Ground-state conditions that use the Hamiltonian: 5 electrons in 6 orbitals of Ti(CO)O⁻ with its Ti–O4 bond stretched to 4.10 Å

Ti(CO)O⁻, linear at the metal, with its Ti–O4 bond stretched from 1.64 to 4.10 Å. It lies along z. Bond lengths in Å: Ti–C 1.97; C–O3 1.15. We keep 5 electrons in 6 localized ROHF/def2-SVP orbitals of the doublet, and freeze the other 40. Filled in the mean field: 1 = dx²−y²(Ti), 2 = σ(Ti–O4). Half filled: 3 = dyz(Ti) + py(C) − py(O3). Empty: 4 = σ*(Ti–O4), 5 = outer s(Ti), 6 = outer px(Ti). Outer orbitals lie beyond the valence shells.

H = Σ h_pq E_pq + ½ Σ (pq|rs)(E_pq E_rs − δ_qr E_ps), where E_pq = a_p†a_q + b_p†b_q, and a and b annihilate up and down electrons. Our bounds are for this finite model, defined by these rounded integrals, with h_pq = h_qp, (pq|rs) = (qp|rs) = (rs|pq) and all others zero. All energies are in millihartree.
h11 = −1564, h22 = −928, h33 = −1018, h44 = −579, h55 = −628, h66 = −895, h12 = 21, h14 = 9, h15 = 8, h24 = −128, h25 = 221, h45 = 114
(11|11) = 635, (11|22) = 250, (11|33) = 281, (11|44) = 155, (11|55) = 223, (11|66) = 338, (22|22) = 206, (22|33) = 173, (22|44) = 212, (22|55) = 167, (22|66) = 219, (33|33) = 402, (33|44) = 113, (33|55) = 170, (33|66) = 212, (44|44) = 632, (44|55) = 142, (44|66) = 148, (55|55) = 150, (55|66) = 186, (66|66) = 301
(12|12) = 6, (13|13) = 4, (14|14) = 2, (15|15) = 6, (16|16) = 25, (23|23) = 6, (24|24) = 66, (25|25) = 21, (26|26) = 38, (34|34) = 1, (35|35) = 4, (36|36) = 2, (45|45) = 17, (46|46) = 9, (56|56) = 15
(11|12) = −11, (11|14) = −6, (11|15) = −6, (11|24) = 51, (11|25) = −80, (11|45) = −46, (22|12) = −2, (22|14) = −1, (22|24) = 1, (22|25) = −36, (22|45) = −8, (33|12) = −5, (33|14) = −2, (33|15) = 1, (33|24) = 30, (33|25) = −32, (33|45) = −29, (44|12) = −1, (44|14) = −1, (44|24) = −161, (44|25) = −33, (44|45) = 68, (55|12) = −2, (55|14) = −1, (55|24) = 13, (55|25) = −25, (55|45) = −13, (66|12) = 8, (66|14) = 4, (66|15) = −11, (66|24) = 37, (66|25) = −50, (66|45) = −29
(12|14) = 3, (12|15) = −5, (12|24) = −1, (12|25) = 2, (12|45) = 1, (13|23) = −2, (13|34) = −1, (13|35) = 2, (14|15) = −3, (14|25) = 1, (16|26) = 24, (16|46) = 12, (16|56) = −16, (23|34) = 2, (23|35) = −3, (24|25) = −5, (24|45) = −31, (25|45) = 7, (26|46) = 18, (26|56) = −21, (34|35) = −2, (46|56) = −10

We want to raise a lower bound on the energy E of the lowest doublet by using that it is an eigenstate, and not just any state. The variational 2-RDM (two-electron reduced density matrix) lower bound, or bootstrap, is a semidefinite program. Its unknowns are the one- and two-body moments (expectation values), and it minimizes ⟨H⟩ under conditions that the true state meets. The moments that it finds, the minimizer, need not be those of any state. They can be taken real, and averaged over spin rotations and the changes of orbitals' signs that leave H unchanged. For an open shell, averaging over rotations makes the program smaller but the bound weaker. They obey the sum rules ⟨N⟩ = 5, ⟨E_pq N⟩ = 5⟨E_pq⟩ and ⟨S²⟩ = ¾. The usual conditions are ⟨O†O⟩ ≥ 0 for every O that removes two electrons (the P condition), adds two (Q) or moves one (G), and each splits into a singlet and a triplet block by the spin of O. We first tried the removal and attachment conditions below on top of P, Q and G, with thresholds just under the exact ones, but together they closed under 1% of the gap. So, to give them more to do, we start with Q alone. At each step we try further conditions, going on to larger ones, up to a limit, if none gains much. We shortlist them by their results, and from that list keep the cheapest that gains at least two thirds as much as the best.

For orbital 1, say, n1 = E11, m1 = 2 − n1, q1 = n1 − 1, S1 is its spin, and z1, s1 and d1 project on zero, single and double occupation. A configuration lists the number of electrons in each orbital. The upper bound comes from a trial state, here the lowest doublet eigenvector, at −3294.268. Its main configurations, with their weights rounded down, are 221000 90.7%, 211100 4.3%, 201200 3.1%, 111002 0.46%, 211010 0.33%, 201110 0.31%. Numbers are computed in floating point unless they are called proved. Proved bounds are rounded outwards. Unproved energies and gains can be off by 1 in their last digit, as we round them so that they add up. Working uses the printed numbers, an expectation value given without working uses the unrounded moments, and a 0 may be a small number rounded.

If O takes the state into sectors whose energies are all at least E + Δ, then ⟨O†[H, O]⟩ ≥ Δ⟨O†O⟩. With O a combination of single annihilators (removal) or creators (attachment), this is a matrix condition on the two-body moments, as in the extended Koopmans theorem.

We need proved thresholds Δ. The trial state proves E ≤ −3294.267, and P, Q and G prove these bounds on the neighbouring sectors, all rounded outwards.
Removing an electron gives a singlet, at least −3214.660, or a triplet, at least −3228.295. So removal energies are at least −3228.295 − (−3294.267) ≥ 65.
Adding an electron gives a singlet, at least −3135.351, or a triplet, at least −3135.721. So attachment energies are at least −3135.721 − (−3294.267) ≥ 158.

Step 1. Q alone gives −5236.951, which leaves a gap of 1942.683. We show a few of the moments, rounded, in units of 10⁻³. We mostly pick ones that differ a lot from the trial state's, or that a test below depends on.
moment | meaning | trial state | minimizer
d4 | σ*(Ti–O4) doubly occupied | 31 | −2169
n5 | electrons in outer s(Ti) | 9 | 1915
q3n5 | excess electrons in orbital 3 times electrons in outer s(Ti) | 0 | 1915
S1·S4 | spin correlation of dx²−y²(Ti) and σ*(Ti–O4) | −1 | −5020
S4·S6 | spin correlation of σ*(Ti–O4) and outer px(Ti) | 0 | 3081
E42 | an electron from σ(Ti–O4) to σ*(Ti–O4) | −225 | 879
E42² | a pair from σ(Ti–O4) to σ*(Ti–O4) | −337 | −2
Against the trial state, the minimizer changes the terms of H that move no electrons by −1443.03. Among the others, it saves most on moving an electron from σ(Ti–O4) to σ*(Ti–O4) (−419.30), then an electron from σ*(Ti–O4) to outer s(Ti) (−153.02).

The largest Δ at which each condition holds in the trial state is 69 for removal and 175 for attachment, and in the minimizer −123 and 717. That leaves out the eigenvectors of the right-hand side's matrix with eigenvalues under 0.0001.

At each step we search separately for broken removal and attachment inequalities, and reserve up to two numbered tests for them in this step, and up to one in each later step, even if other kinds of test promise more. To find the other numbered tests, we scan thousands of simple inequalities at the minimizer, and pick a few that it breaks, favouring short ones with a large estimated gain.

(1) This tests the energy of removing an electron from σ(Ti–O4) and outer s(Ti), with O = b2 + 2 b5. We write out the commutator's largest terms, with the moments as plain numbers, and add the others last.
⟨O†[H, O]⟩ = ⟨−717 n5 + 362.5 m1n5 − 249.5 n4n5 − 305.5 q3n5 − 550 d5 + 360.75 m2n5 − 144 n4 + …⟩ = −717(1.9154) + 362.5(2.272) − 249.5(−2.5095) − 305.5(1.9154) − 550(0.9154) + 360.75(0.4903) − 144(−1.1702) + 153.33 ≈ −513.53
⟨O†O⟩ = ⟨1 − ½ m2 + 2 n5 + 2 E52⟩ = 4.9953
With Δ = 65, ⟨O†[H, O]⟩ − Δ⟨O†O⟩ = −513.53 − 65(4.9953) ≈ −838.22, which is impossible. The trial state gives 4.28.

(2) An orbital that is empty or doubly occupied acts as a spin ½ (Anderson's pseudospin), which adding a pair flips. W = ¼[(n2 − 1)(n4 − 1) − (E24² + E42²)] is a product of the pseudospins of σ(Ti–O4) and σ*(Ti–O4). It is ¼ or −¾ if neither is singly occupied, and otherwise 0. So W ≥ −¾(1 − s4).
⟨¾(1 − s4) + W⟩ = ⟨½ + ¼ m2 − ½ n4 + (3/2) d4 − ¼ m2n4 − ½ E42²⟩ = 500 + ¼(245) − ½(−1170) + (3/2)(−2169) − ¼(488) − ½(−2) ≈ −2228, which is impossible. The trial state gives 648. Mixing in 2228/2876 ≈ 77% of the trial state would repair it, so alone it can close at most that much of the gap.

Erdahl's T1 condition is ⟨O†O + OO†⟩ ≥ 0 for any sum O of products of three annihilators. The three-body terms cancel. T2 is like T1, but for products of a creator followed by two annihilators. Three sets in braces give the orbitals for each of O's three factors. We can ask that a few orbitals have a positive reduced density matrix, with only the electron numbers and spins that the other orbitals can complete. Its higher moments are new unknowns, shared with any other condition on those orbitals.
A condition's cost is its number of Lagrange multipliers: one for an equation or inequality, and r(r + 1)/2 for each spin block with r rows, which makes 2034 for P, Q and G. Its least eigenvalue is that of its matrix at the current minimizer, in the moments' units, with a row for each distinct product of operators. Its gain is the rise in the bound when we add it and solve again. A density matrix has a row for each allowed state. Higher moments are chosen to make the least eigenvalue as large as possible, even where kept conditions share them.
To search for good orbitals for a type of condition, we estimate the gains of many choices, solve with up to three of the most promising, and list the best. Other candidates may just take the orbitals of a numbered test. In all we solve with 14 conditions, and list 11.
condition | cost | least eigenvalue | gain
(2) alone | 1 | – | 135.333
(1) alone | 1 | – | 237.554
density matrix of {2,4} | 15 | −604 | 1012.697
removal energies ≥ 65 | 21 | – | 505.262
attachment energies ≥ 158 | 21 | – | 0.000
T1 on {4}{2,5}{2,4,5} | 22 | −2497 | 656.674
T2 on {2,4}†{2}{2,4,5} | 65 | −3341 | 1178.441
triplet P | 120 | −1374 | 608.517
singlet P | 231 | −2498 | 1600.192
triplet G | 666 | −3165 | 1370.520
singlet G | 666 | −6297 | 1837.636
We keep singlet P, and the gap falls to 342.491.

Step 2.
moment | meaning | trial state | minimizer
m2n4 | holes in σ(Ti–O4) times electrons in σ*(Ti–O4) | 176 | 955
n4n5 | electrons in σ*(Ti–O4) times electrons in outer s(Ti) | 4 | −2061
S3·S4 | spin correlation of orbital 3 and σ*(Ti–O4) | −14 | 722
S4·S5 | spin correlation of σ*(Ti–O4) and outer s(Ti) | −2 | −643
E52 | an electron from σ(Ti–O4) to outer s(Ti) | −87 | −445

(3) An odd number of electrons in σ(Ti–O4), σ*(Ti–O4) and outer s(Ti) leaves a net spin. With Y = m2 − n4 − n5 + 1 and T = S2 − S4 − S5, Y + 2Tz is odd, so its square is at least 1, and averaging over rotations gives 3Y² + 4T² ≥ 3.
⟨Y²⟩ = ⟨1 + 3 m2 − n4 − n5 + 2 z2 + 2 d4 + 2 d5 − 2 m2n4 − 2 m2n5 + 2 n4n5⟩ = 1000 + 3(499) − 1073 − (−541) + 2(142) + 2(80) + 2(122) − 2(955) − 2(309) + 2(−2061) = −3997
⟨T²⟩ = ⟨¾ s2 + ¾ s4 + ¾ s5 − 2 S2·S4 − 2 S2·S5 + 2 S4·S5⟩ = ¾(216) + ¾(912) + ¾(−785) − 2(−26) − 2(−434) + 2(−643) ≈ −109
⟨3Y² + 4T² − 3⟩ = 3(−3997) + 4(−109) − 3000 = −15427, which is impossible. The trial state gives 666.

(4) X = n4 + n5 − m2, the electrons in σ(Ti–O4), σ*(Ti–O4) and outer s(Ti) less 2, takes integer values, so X² ≥ X.
⟨X⟩ = ⟨n4 + n5 − m2⟩ = 1073 + (−541) − 499 = 33
⟨X²⟩ = ⟨m2 + n4 + n5 + 2 z2 + 2 d4 + 2 d5 − 2 m2n4 − 2 m2n5 + 2 n4n5⟩ = 499 + 1073 + (−541) + 2(142) + 2(80) + 2(122) − 2(955) − 2(309) + 2(−2061) = −4931
⟨½X(X − 1)⟩ = ½(−4931) − ½(33) = −2482, which is impossible. The trial state gives 13.2.

The stability condition is ⟨[O†, [H, O]]⟩ ≥ 0 for every combination O of the E_pq, which keeps N and S and so can't lower the energy.
We solve with 13 conditions, and list 11.
condition | cost | least eigenvalue | gain
(3) alone | 1 | – | 66.868
(4) alone | 1 | – | 83.901
removal energies ≥ 65 | 21 | – | 0.000
attachment energies ≥ 158 | 21 | – | 0.000
T1 on {4}{2,4}{4,5,6} | 31 | −949 | 182.749
T2 on {2,4,5}†{6}{1,5} | 99 | −1847 | 180.448
density matrix of {2,4,5} | 104 | −63 | 183.290
triplet P | 120 | −817 | 284.453
stability condition | 666 | – | 0.000
triplet G | 666 | −879 | 240.362
singlet G | 666 | −1895 | 317.854
The last addition has cut the gain of removal energies ≥ 65 from 505.262 to 0.000. We keep triplet P, and the gap falls to 58.038.

Step 3.
moment | meaning | trial state | minimizer
m1 | holes in dx²−y²(Ti) | 10 | 846
n4 | electrons in σ*(Ti–O4) | 111 | 690
S1·S4 | spin correlation of dx²−y²(Ti) and σ*(Ti–O4) | −1 | −1516
E52 | an electron from σ(Ti–O4) to outer s(Ti) | −87 | −186
E54m1 | an electron from σ*(Ti–O4) to outer s(Ti), times holes in dx²−y²(Ti) | −1 | −303

(5) This tests the energy of removing an electron from σ*(Ti–O4) and outer s(Ti), with O = b4 + b5.
⟨O†[H, O]⟩ = ⟨86.75 m2n4 − 92.75 n4 + 143 E54m1 + 54.75 m1n4 − 138 E54n6 − 139.5 n5 + 75.5 m2n5 + …⟩ = 86.75(1.3737) − 92.75(0.6896) + 143(−0.3033) + 54.75(−0.701) − 138(−0.2356) − 139.5(0.1941) + 75.5(0.3382) + (−2.4) ≈ 2.03
⟨O†O⟩ = ⟨½ n4 + ½ n5 + E54⟩ = 0.4619
With Δ = 65, ⟨O†[H, O]⟩ − Δ⟨O†O⟩ = 2.03 − 65(0.4619) ≈ −27.99, which is impossible. The trial state gives 2.35.

(6) The spin of σ*(Ti–O4) can't pair fully with dx²−y²(Ti) and orbital 3 at once. They have spin j ≤ 1, and its product with a spin ½ is at least −(j + 1)/2. So S4·(S1 + S3) ≥ −s4.
⟨s4 + S1·S4 + S3·S4⟩ = 667 + (−1516) + (−234) = −1083, which is impossible. The trial state gives 34.

Braces limit O to some orbitals.
We solve with 11 conditions, and list 9.
condition | cost | least eigenvalue | gain
(5) alone | 1 | – | 7.672
T1 on {1,3} | 3 | −419 | 24.624
removal energies ≥ 65 | 21 | – | 17.276
attachment energies ≥ 158 | 21 | – | 0.000
T2 on {1}†{2,4}{4,5} | 34 | −975 | 35.843
(6) for every choice of orbitals | 60 | – | 4.457
density matrix of {1,3,4} | 104 | −48 | 32.400
triplet G | 666 | −771 | 38.759
singlet G | 666 | −911 | 54.137
The last addition has raised the gain of removal energies ≥ 65 from 0.000 to 17.276. We keep singlet G, and the gap falls to 3.901.

Step 4. The unit is now 10⁻⁴.
moment | meaning | trial state | minimizer
d6 | outer px(Ti) doubly occupied | 92 | 221
S2·S3 | spin correlation of σ(Ti–O4) and orbital 3 | 77 | 238
S2·S6 | spin correlation of σ(Ti–O4) and outer px(Ti) | 0 | −83
E62² | a pair from σ(Ti–O4) to outer px(Ti) | −993 | −1695
E61E62 | electrons from dx²−y²(Ti) to outer px(Ti) and from σ(Ti–O4) to outer px(Ti) | −967 | −1442
Against the trial state, the minimizer changes the terms of H that move no electrons by +6.08. Among the others, it saves most on moving a pair from σ(Ti–O4) to outer px(Ti) (−2.67), then two electrons from dx²−y²(Ti) and σ(Ti–O4) to outer px(Ti) (−2.28), then an electron from σ(Ti–O4) to σ*(Ti–O4) (−1.88).

(7) The spin of σ(Ti–O4) can couple to outer px(Ti) only while that holds one electron, and S2·S6 is −¾ in a singlet and ¼ in a triplet. So S2·S6 ≥ −¾ s6.
⟨¾ s6 + S2·S6⟩ = ¾(−199) + (−83) ≈ −232, which is impossible. The trial state gives 0.

We solve with 8 conditions, and list 7.
condition | cost | least eigenvalue | gain
(7) alone | 1 | – | 1.165
density matrix of {2,6} | 15 | −39 | 1.449
attachment energies ≥ 158 | 21 | – | 0.000
removal energies ≥ 65 | 21 | – | 0.000
T2 on {6}†{6}{2,3,5} | 27 | −175 | 1.532
T1 on {3}{2,5}{1,2,4} | 81 | −234 | 0.957
triplet G | 666 | −201 | 2.658
We keep triplet G, and the gap falls to 1.243.

Step 5.
moment | meaning | trial state | minimizer
m2q3 | holes in σ(Ti–O4) times excess electrons in orbital 3 | 0 | −70
S1·S3 | spin correlation of dx²−y²(Ti) and orbital 3 | 6 | −106
S2·S3 | spin correlation of σ(Ti–O4) and orbital 3 | 77 | 195
E42 | an electron from σ(Ti–O4) to σ*(Ti–O4) | −2248 | −2255
E32² | a pair from σ(Ti–O4) to orbital 3 | 0 | −17

(8) W = ¼[(n2 − 1)(n3 − 1) − (E23² + E32²)] is a product of the pseudospins of σ(Ti–O4) and orbital 3. It is ¼ or −¾ if neither is singly occupied, and otherwise 0. So W ≤ ¼(1 − s3).
⟨¼(1 − s3) − W⟩ = ⟨¼ − ¼ q3 − ¼ s3 + ¼ m2q3 + ½ E32²⟩ = 2500 − ¼(−4) − ¼(9996) + ¼(−70) + ½(−17) = −24, which is impossible. The trial state gives 0.

T2′ extends T2 by letting each of its two squares add its own single annihilators, on any of the same orbitals, to O. Doublet or quartet limits O to that spin.
We solve with 24 conditions, and list 12.
condition | cost | least eigenvalue | gain
(8) alone | 1 | – | 0.034
density matrix of {2,3} | 15 | −38 | 0.084
attachment energies ≥ 158 | 21 | – | 0.000
removal energies ≥ 65 | 21 | – | 0.000
T2 on {3}†{4}{1,2,4,5} | 34 | −131 | 0.118
T1 on {6}{1,2,4}{1,2,4} | 51 | −36 | 0.220
T2′ on {2,3} | 81 | −34 | 0.063
T1 on {1,2,4,6} | 220 | −36 | 0.267
T2 on {1,2,4,5}†{3}{2,3,4} | 246 | −154 | 0.248
T2′ on {1,6}†{1,2}{1,2,6} | 274 | −30 | 0.263
quartet T2 on {1,2,4,5}†{1,4,6}{2,4,6} | 300 | −32 | 0.188
T1 on {1,2,4,6}{1,2,4,6}{2,4,5,6} | 721 | −43 | 0.498
We keep T1 on {1,2,4,6}{1,2,4,6}{2,4,5,6}, and the gap falls to 0.745.

How much does the threshold matter? The least removal energy, from the sectors' lowest eigenvalues, is 66.2. We impose the removal condition with several thresholds, valid or not.
Δ | bound at the start | with our other additions
15 | −4906.226 | −3295.013
65 | −4731.689 | −3295.013
74 | −4709.108 | −3294.847
119 | −4522.074 | over 100 above the trial state
169 | −4244.508 | over 100 above the trial state
From Δ = 119 on, a result lies above the trial state's −3294.268. So a threshold that is only guessed can give a false bound.

Our five additions cost 2404. Leaving out each addition in turn would lose 17.644, 0.062, 0.705, 0.999 and 0.498. For comparison, P, Q and G leave 1.243 alone, or 0.020 with all of T2′.

For the member of the multiplet with Sz = S, which S₊ annihilates, instead of the average over rotations, P, Q and G alone would cost 5772 and leave an energy gap of 0.528.

For the conditions that we kept, the Lagrange multipliers write H as a constant plus terms with nonnegative expectation values (a sum-of-squares certificate, too long to print). Rounding them and the trial state, checking in exact arithmetic and rounding the result outwards proves −3295.013 ≤ E ≤ −3294.267.
Evaluating the certificate in the trial state shows where the remaining gap is, rounded so as to add up: 0.193 in Q, 0.036 in singlet P, 0.019 in triplet P, 0.152 in singlet G, 0.184 in triplet G and 0.161 in T1 on {1,2,4,6}{1,2,4,6}{2,4,5,6}.